Building the Kantorovich potential of three electrons on 6 sites of a triangular lattice

A finite lattice model has three electrons, at most one per site. Along two unit vectors at 60°, the sites are A (0,0), B (1,0), C (2,0), D (3,0), E (1,1), F (2,1):

  A B C D
     E F

The Coulomb pair energy 60/r is rounded to w = 60, 35, 30, 23, 20 at squared distances r² = 1, 3, 4, 7, 9. The mean occupations are ρ = A 0.75, B 0.65, C 0.5, D 0.4, E 0.4, F 0.3. A plan is a mixture of configurations (lists of occupied sites) with these means, and V is the least mean repulsion of any plan. No quantum state with these occupations has less.

The pair energies are
   B  C  D  E  F
A 60 30 20 35 23
B    60 30 60 35
C       60 60 60
D          35 60
E             60

Given any potential u on the sites, call a configuration's repulsion minus its sum of u its net energy. If c is the lowest of the 20 net energies, averaging gives V ≥ c + Σ u_i ρ_i. Start from the Hartree potential Σ_{j≠i} w_ij ρ_j, rounded: u = A 83, B 122, C 128, D 97, E 127, F 118. The lowest is BDE, with c = 125 − 122 − 97 − 127 = −221, so V ≥ −221 + 330.55 = 109.55.

If every lowest configuration has at most k electrons in a set S, but ρ(S) > k, raising u on S by δ gains δ(ρ(S) − k), until a fuller configuration ties. Each step scans many sets for an S with a large gain. It lists the configurations that are lowest, then one that ties with them soonest and its present net energy.
1. S = ABCD has ρ = 2.3 but gets 2 from BDE. ACD has 3 there, at 110 − 83 − 128 − 97 = −198, so δ = 23. Now u = (106, 145, 151, 120, 127, 118), c = −267, V ≥ 116.45.
2. S = ABF has ρ = 1.7 but gets 1 from ACD, BDE. ACF has 2 there, at 113 − 106 − 151 − 118 = −262, so δ = 5. Now u = (111, 150, 151, 120, 127, 123), c = −272, V ≥ 119.95.
3. S = ABCE has ρ = 2.3 but gets 2 from ACD, ACF, BDE. ACE has 3 there, at 125 − 111 − 151 − 127 = −264, so δ = 8. Now u = (119, 158, 159, 120, 135, 123), c = −288, V ≥ 122.35.
4. S = ABEF has ρ = 2.1 but gets at most 2 from ACD, ACE, ACF, BDE. ABF has 3 there, at 118 − 119 − 158 − 123 = −282, so δ = 6. Now u = (125, 164, 159, 120, 141, 129), c = −300, V ≥ 122.95.
5. S = BC has ρ = 1.15 but gets 1 from ABF, ACE, ACF, BDE. ABC has 2 there, at 150 − 125 − 164 − 159 = −298, so δ = 2. Now u = (125, 166, 161, 120, 141, 129), c = −302, V ≥ 123.25.
6. S = AD has ρ = 1.15 but gets 1 from ABC, ABF, ACE, ACF, BDE. ABD has 2 there, at 110 − 125 − 166 − 120 = −301, so δ = 1. Now u = (126, 166, 161, 121, 141, 129), c = −303, V ≥ 123.4.

The lowest configurations can now be mixed into ρ, and such a plan attains the bound:
probability | configuration | repulsion | sum of u
0.25 | BDE | 30 + 60 + 35 = 125 | 428
0.2 | ACF | 30 + 23 + 60 = 113 | 416
0.15 | ABC | 60 + 30 + 60 = 150 | 453
0.15 | ABD | 60 + 20 + 30 = 110 | 413
0.15 | ACE | 30 + 35 + 60 = 125 | 428
0.1 | ABF | 60 + 23 + 35 = 118 | 421
Hence V = 0.25·125 + 0.2·113 + 0.15·150 + 0.15·110 + 0.15·125 + 0.1·118 = 123.4, which is 41.5 below the mean field, Σ_{i<j} w_ij ρ_i ρ_j = 164.9. Relative to that 41.5, the gap was 33% initially, 17% after step 1, 2.5% after step 3 and 0.36% after step 5.